Casimir bounds for spins 1/2 and 1 on a ring of 5 with a dangling site on each vertex

Sites 1…5 have spin s = 1/2; sites 6…10 have spin s = 1. H = Σ J Sᵢ·Sⱼ over 10 bonds:
J = 2 on 1–6, 2–7, 3–8, 4–9, 5–10
J = 1 on 1–2, 1–5, 2–3, 3–4, 4–5
Bound E₀, the lowest of its 7776 energies, by splitting H into solvable pieces.

Bounds are rounded outwards (lower ones down, upper ones up). Gaps, the slack and its shares come from the printed numbers.

If H is a sum of pieces, E₀ is at least the sum of their lowest eigenvalues. S(A) sums the spins on the sites A, so S(A)² = Σ s(s+1) + 2Σ Sᵢ·Sⱼ. Two such spins of sizes a and b, coupled to c (written a ⊗ b → c), have S(A)·S(B) = [c(c+1) − a(a+1) − b(b+1)]/2. Images are under the 10 symmetries generated by (2 5)(3 4)(7 10)(8 9) and (1 2 3 4 5)(6 7 8 9 10).

Minimizing each bond, E₀ ≥ −5×(1/2)×(1/2 + 1) − 5×2×(1/2)×(1 + 1) = −13.75. That would need S₁·S(2,5,6) = −2×0.75 − 1 = −2.5, below its minimum −1.5.

A star is a site with some of its neighbours. A linear program shares the couplings among stars:
  0.5 S₁·S(2,6) ≥ −0.5×(1/2)×(3/2 + 1) = −0.625 [10 images]
  S₁·S₆ ≥ −(1/2)×(1 + 1) = −1; likewise S₂·S₇, S₃·S₈, S₄·S₉ and S₅·S₁₀
Pairs in several pieces get their full J: 2×0.5 = 1 on 1–2; 1 + 2×0.5 = 2 on 1–6 (and pairs equivalent by symmetry). So E₀ ≥ −10×0.625 − 5×1 = −11.25.

S(A)², S(B)² and S(A)·S(B) commute, so mixed pieces are solvable too, bonded or not:
  −(1/100) S(1,6)·S(2,4,9) + (73/200) S(1,6)² + (1/200) S(2,4,9)² is least at 1/2 ⊗ 0 → 1/2: −(1/100)×0 + (73/200)×(3/4) + (1/200)×0 = 219/800 [10 images]
  (51/100) S₁·S(2,5,6) + (3/50) S(2,5,6)² is least at 1/2 ⊗ 2 → 3/2: (51/100)×(−3/2) + (3/50)×6 = −81/200 [5 images]
  −(3/100) S₁·S(3,10) + (1/200) S(3,10)² is least at 1/2 ⊗ 3/2 → 2: −(3/100)×(3/4) + (1/200)×(15/4) = −3/800 [10 images]
  −(2/25) S₁·S(7,10) + (1/100) S(7,10)² is least at 1/2 ⊗ 2 → 5/2: −(2/25)×1 + (1/100)×6 = −1/50 [5 images]
  −(3/50) S₁·S₃ ≥ −(3/50)×(1/2)×(1/2) = −3/200; likewise S₁·S₄, S₂·S₄, S₂·S₅ and S₃·S₅
  (1/100) S₁·S₆ ≥ −(1/100)×(1/2)×(1 + 1) = −1/100; likewise S₂·S₇, S₃·S₈, S₄·S₉ and S₅·S₁₀
Pairs in several pieces get their full J: 2×51/100 − 2×1/100 = 1 on 1–2; 3/25 + 2×1/100 − 2×1/100 − 2×3/100 − 3/50 = 0 on 1–3; 2×73/100 + 51/100 + 3×1/100 = 2 on 1–6; 3/25 − 1/100 − 3/100 − 2/25 = 0 on 1–7; 2×1/100 − 2×1/100 = 0 on 1–8; 1/50 − 2×1/100 = 0 on 6–8 (and pairs equivalent by symmetry). Subtract the squares' s(s+1) terms, (22/5)×(3/4) + (83/20)×2 = 58/5. So E₀ ≥ 10×219/800 − 5×81/200 − 10×3/800 − 5×1/50 − 5×3/200 − 5×1/100 − 58/5 = −223/20.

Any state's mean energy bounds E₀ from above. A collinear state with 2, 4, 5, 6, 8 down frustrates 4–5 and gives −5×1 − 4×0.25 + 0.25 = −5.75. In a coupled state Sᵢ acts as gᵢS(A) (projection theorem), with g = 1 at first. Joining A to B adds the energy K times the product S(A)·S(B), where K = Σ J gᵢgⱼ over the bonds between them:
  S₅ with S₁₀, 1/2 ⊗ 1 → 1/2: product (0.75 − 0.75 − 2)/2 = −1, K = 2, energy −2; g scales by (0.75 − 1)/0.75 = −1/3 and 4/3.
  S₁ with S₆, 1/2 ⊗ 1 → 1/2: product (0.75 − 0.75 − 2)/2 = −1, K = 2, energy −2; g scales by (0.75 − 1)/0.75 = −1/3 and 4/3.
  S₃ with S₈, 1/2 ⊗ 1 → 1/2: product (0.75 − 0.75 − 2)/2 = −1, K = 2, energy −2; g scales by (0.75 − 1)/0.75 = −1/3 and 4/3.
  S₄ with S₉, 1/2 ⊗ 1 → 1/2: product (0.75 − 0.75 − 2)/2 = −1, K = 2, energy −2; g scales by (0.75 − 1)/0.75 = −1/3 and 4/3.
  S₂ with S₇, 1/2 ⊗ 1 → 1/2: product (0.75 − 0.75 − 2)/2 = −1, K = 2, energy −2; g scales by (0.75 − 1)/0.75 = −1/3 and 4/3.
  S(2,7) with S(3,8), 1/2 ⊗ 1/2 → 0: product (0 − 0.75 − 0.75)/2 = −0.75, K = 1×(−1/3)×(−1/3) = 1/9, energy −1/12.
  S(1,6) with S(4,9), 1/2 ⊗ 1/2 → 1: product (2 − 0.75 − 0.75)/2 = 0.25, K = 0, energy 0; g scales by 1/2 and 1/2.
  S(1,4,6,9) with S(5,10), 1 ⊗ 1/2 → 1/2: product (0.75 − 2 − 0.75)/2 = −1, K = 2×1×(−1/3)×(−1/6) = 1/9, energy −1/9.
So E₀ ≤ −5×2 − 1/12 − 1/9 = −367/36, with S = 1/2 carried by S(1,4,5,6,9,10).

method | certified E₀ | relative gap to −10.405
10 bonds | ≥ −13.750 | 32%
+ 20 stars | ≥ −11.250 | 8.1%
40 pieces as above | ≥ −11.150 | 7.2%
best mixed pieces found (0.2 s) | ≥ −11.064 | 6.3%
SDP, ⟨O†O⟩ ≥ 0 for O linear in the spins (7 moments, <0.1 s) | ≥ −15.282 | 47%
SDP, O quadratic (103 moments, 0.1 s) | ≥ −10.453 | 0.46%
collinear | ≤ −5.750 | 45%
coupled | ≤ −10.194 | 2.0%
diagonalization (blocks ≤ 378, 0.1 s) | −10.406 to −10.405 | 0

Uncertified ⟨Sᵢ·Sⱼ⟩, averaged over images, in one of the degenerate ground states (coupled state in brackets): −0.121 (−0.039) on 1–2, −0.980 (−1.000) on 1–6. The last split's slack, −10.405 + 11.15 = 0.745, divides among its pieces by how far their means in that state (from unrounded correlations) exceed their minima:
piece | mean | minimum | share with images
0.51 S₁·S(2,5,6) + 0.06 S(2,5,6)² | −0.349 | −0.405 | 38%
−0.01 S(1,6)·S(2,4,9) + 0.365 S(1,6)² + 0.005 S(2,4,9)² | 0.2936 | 219/800 | 27%
−0.08 S₁·S(7,10) + 0.01 S(7,10)² | 0.0024 | −0.02 | 15%
−0.03 S₁·S(3,10) + 0.005 S(3,10)² | 0.0047 | −3/800 | 11%
−0.06 S₁·S₃ | −0.0014 | −0.015 | 9%
0.01 S₁·S₆ | −0.0098 | −0.01 | <0.5%

Diagonalization finds S = 1/2 for the ground state. It puts other total spins, led by 3/2, above −10.270, so at least 0.135 higher.